Slowest relaxation of exchange of single quanta between equally spaced levels

N particles react by
A + C ⇌ 2B, k = 1 forward, 4 back
A + D ⇌ B + C, k = 2 forward, 6 back
A + E ⇌ B + D, k = 1 forward, 2 back
B + D ⇌ 2C, k = 4 forward, 3 back
B + E ⇌ C + D, k = 2 forward, 1 back
C + E ⇌ 2D, k = 3 forward, 2 back
at rates k·nn′/N, or k·n(n − 1)/N for like reactants. Bound the master equation's least nonzero decay rate Δ, over all compositions, as N → ∞.

All bounds are rounded outwards (lower ones down, upper ones up). The percentage width comes from the printed bounds.

Write dp/dt = −Hp/N. Detailed balance holds at A:B:C:D:E = 2:1:2:3:3, so H is similar to a sum of positive terms hᵢⱼ, one for each pair of particles. It conserves n(B) + 2n(C) + 3n(D) + 4n(E). Two particles: H = [[1,−8], [−1,8]] on AC,BB; H = [[2,−6], [−2,6]] on AD,BC; H = [[1,−2,0], [−1,6,−6], [0,−4,6]] on AE,BD,CC; H = [[2,−1], [−2,1]] on BE,CD; H = [[3,−4], [−3,4]] on CE,DD; and H = 0 on any other pair. So a pair term has norm 11.

Upper bounds. The fractions obey a′ = −ac − 2ad − ae + 4b² + 6bc + 2bd, b′ = 2ac + 2ad + ae − 8b² − 6bc − 6bd − 2be + 3c² + cd, c′ = −ac + 2ad + 4b² − 6bc + 8bd + 2be − 6c² − cd − 3ce + 2d², d′ = −2ad + ae + 6bc − 6bd + 2be + 3c² − cd + 6ce − 4d², e′ = −ae + 2bd − 2be + cd − 3ce + 2d². Near an equilibrium, linear observables are eigenfunctions up to an error of order 1/√N, so each nonzero eigenvalue x of the linearized dynamics is at least Δ. Among the species present, its matrix is minus the Jacobian. For absent species it is instead minus the rate matrix of one such particle in that background, which counts as lost when a reaction leaves two of them. A search for equilibria with low x gave these examples. By composition A:B:C:D:E,
1:0:0:0:0 has [[0,0,0,0,0], [0,0,0,0,0], [0,0,1,0,0], [0,0,0,2,0], [0,0,0,0,1]], x²(x − 1)²(x − 2) = 0, so Δ ≤ 1.
0:0:0:0:1 has [[1,0,0,0,0], [0,2,0,0,0], [0,0,3,0,0], [0,0,0,0,0], [0,0,0,0,0]], x²(x − 1)(x − 2)(x − 3) = 0, so Δ ≤ 1.
1:3:36:324:1944 has [[2628,−888,−17,−4,1], [−2664,6096,−524,−20,5], [−612,−6288,6607,−1286,102], [−1296,−2160,−11574,2648,−223], [1944,3240,5508,−1338,115]]/2308, so Δ ≤ 0.9292.
2:1:2:3:3 has [[11,−26,−4,2,2], [−13,52,−13,0,0], [−4,−26,44,−22,4], [3,0,−33,36,−16], [3,0,6,−16,10]]/11, x²(1331x³ − 18513x² + 76076x − 83824) = 0, so Δ ≤ 1.761.
1:1:4:12:24 has [[52,−56,−5,0,1], [−56,160,−32,0,1], [−20,−128,139,−54,10], [0,0,−162,108,−27], [24,24,60,−54,15]]/42, x²(1372x³ − 15484x² + 50085x − 40419) = 0, so Δ ≤ 1.213.

Lower bounds. H² sums products of pair terms that coincide (≥ 0), share one particle (T) or are disjoint (R ≥ 0). If T + tR ≥ κH for n particles and some fixed t, averaging over the n-subsets of N particles gives T + tR(n − 3)/(N − 3) ≥ κH(N − 2)/(n − 2). For large N the left side is at most H², so Δ ≥ κ/(n − 2). For n = 3, κ is the least generalized eigenvalue away from the zero mode. On the classes of connected states on which H acts:
AAC,ABB: H = [[2,−8], [−2,8]], T = [[2,−8], [−2,8]], κ = 1
AAD,ABC,BBB: H = [[4,−6,0], [−4,7,−24], [0,−1,24]], T = [[8,−18,144], [−12,40,−528], [4,−22,384]], κ² − 18κ + 26 = 0, κ = 9 − √55
AAE,ABD,ACC,BBC: H = [[2,−2,0,0], [−2,8,−6,−12], [0,−4,8,−8], [0,−2,−2,20]], T = [[2,−6,0,24], [−6,38,0,−192], [0,0,26,−104], [4,−32,−26,272]], 6κ³ − 101κ² + 261κ − 130 = 0, κ = 0.6601
ABE,ACD,BBD,BCC: H = [[3,−1,−4,0], [−2,4,−8,−12], [−1,−1,20,−6], [0,−2,−8,18]], T = [[6,0,−56,24], [0,22,−16,−120], [−14,−2,264,−144], [8,−20,−192,240]], 9κ³ − 219κ² + 1254κ − 1088 = 0, κ = 1.053
ACE,ADD,BBE,BCD,CCC: H = [[5,−4,−8,−2,0], [−3,8,0,−6,0], [−1,0,12,−1,0], [−1,−4,−4,13,−18], [0,0,0,−4,18]], T = [[14,−16,−56,10,0], [−12,40,48,−72,108], [−7,8,72,−20,18], [5,−48,−80,158,−342], [0,16,16,−76,216]], 17κ⁴ − 440κ³ + 3360κ² − 9244κ + 8080 = 0, κ = 1.745
ADE,BCE,BDD,CCD: H = [[3,−6,−4,0], [−2,11,−4,−2], [−1,−3,16,−6], [0,−2,−8,8]], T = [[6,−24,−24,24], [−8,74,−56,−8], [−6,−42,168,−66], [8,−8,−88,50]], 26κ³ − 443κ² + 1776κ − 180 = 0, κ = 0.1040
AEE,BDE,CCE,CDD: H = [[2,−2,0,0], [−2,8,−6,−2], [0,−4,12,−4], [0,−2,−6,6]], T = [[2,−6,0,4], [−6,28,−36,2], [0,−24,90,−36], [4,2,−54,30]], (κ − 3)(4κ² − 31κ + 1) = 0, κ = (31 − 3√105)/8
BEE,CDE,DDD: H = [[4,−1,0], [−4,4,−12], [0,−3,12]], T = [[8,−5,12], [−20,32,−108], [12,−27,96]], κ² − 10κ + 13 = 0, κ = 5 − 2√3
CEE,DDE: H = [[6,−4], [−6,4]], T = [[18,−12], [−18,12]], κ = 3
So Δ ≥ 0.0323.
For n = 4, t = 1, κ is the least generalized eigenvalue away from the zero mode. On the worst classes of connected states on which H acts:
AAAE,AABD,AACC,ABBC,BBBB: H = [[3,−2,0,0,0], [−3,10,−6,−12,0], [0,−4,10,−8,0], [0,−4,−4,21,−48], [0,0,0,−1,48]], T + R = [[6,−12,0,24,0], [−18,84,0,−228,576], [0,0,60,−128,384], [12,−76,−64,392,−2880], [0,4,4,−60,1920]], 7κ⁴ − 434κ³ + 6740κ² − 28624κ + 27696 = 0, κ = 1.373
the 8 states connected to AAEE: κ = 1.387
ADEE,BCEE,BDDE,CCDE,CDDD: H = [[4,−6,−4,0,0], [−2,16,−4,−2,0], [−2,−6,18,−6,−3], [0,−4,−8,14,−12], [0,0,−2,−6,15]], T + R = [[14,−48,−36,24,12], [−16,198,−84,−30,36], [−18,−126,252,−90,−18], [16,−60,−120,216,−240], [4,36,−12,−120,210]], 93κ⁴ − 3838κ³ + 51729κ² − 233496κ + 109836 = 0, κ = 0.5303
AEEE,BDEE,CCEE,CDDE,DDDD: H = [[3,−2,0,0,0], [−3,10,−6,−2,0], [0,−4,18,−4,0], [0,−4,−12,9,−24], [0,0,0,−3,24]], T + R = [[6,−12,0,4,0], [−18,64,−72,−8,48], [0,−48,252,−72,96], [12,−16,−216,154,−624], [0,12,36,−78,480]], 5κ⁴ − 203κ³ + 2450κ² − 8916κ + 4584 = 0, κ = 0.6119
So Δ ≥ 0.265.

Lower bounds on Δ as n grows. Knabe's version uses only the n-particle gap ε and the pair term's norm, and the other columns are κ/(n − 2):
n | largest matrix | gap ε of H ≥ | Knabe (ε − 11)/(n − 2) | t = 0 | t = 1 | t = 100 | seconds
3 | 5 | 2.303 | none | 0.0323 | 0.0323 | 0.0323 | 0.07
4 | 8 | 2.897 | none | 0.261 | 0.265 | 0.278 | 0.1
5 | 12 | 3.616 | none | 0.377 | 0.387 | 0.413 | 0.1
7 | 24 | 5.246 | none | 0.523 | 0.537 | 0.563 | 0.2
10 | 55 | 7.919 | none | 0.643 | 0.655 | 0.673 | 0.5
15 | 150 | 12.62 | 0.124 | 0.737 | 0.747 | 0.761 | 2

So 0.761 ≤ Δ ≤ 0.9292, a width of 18% of the upper bound. A worst state (uncertified) at n = 15, t = 100 has mean composition 6:<1:1:14:79%, against <1:<1:2:14:84% for the best equilibrium above.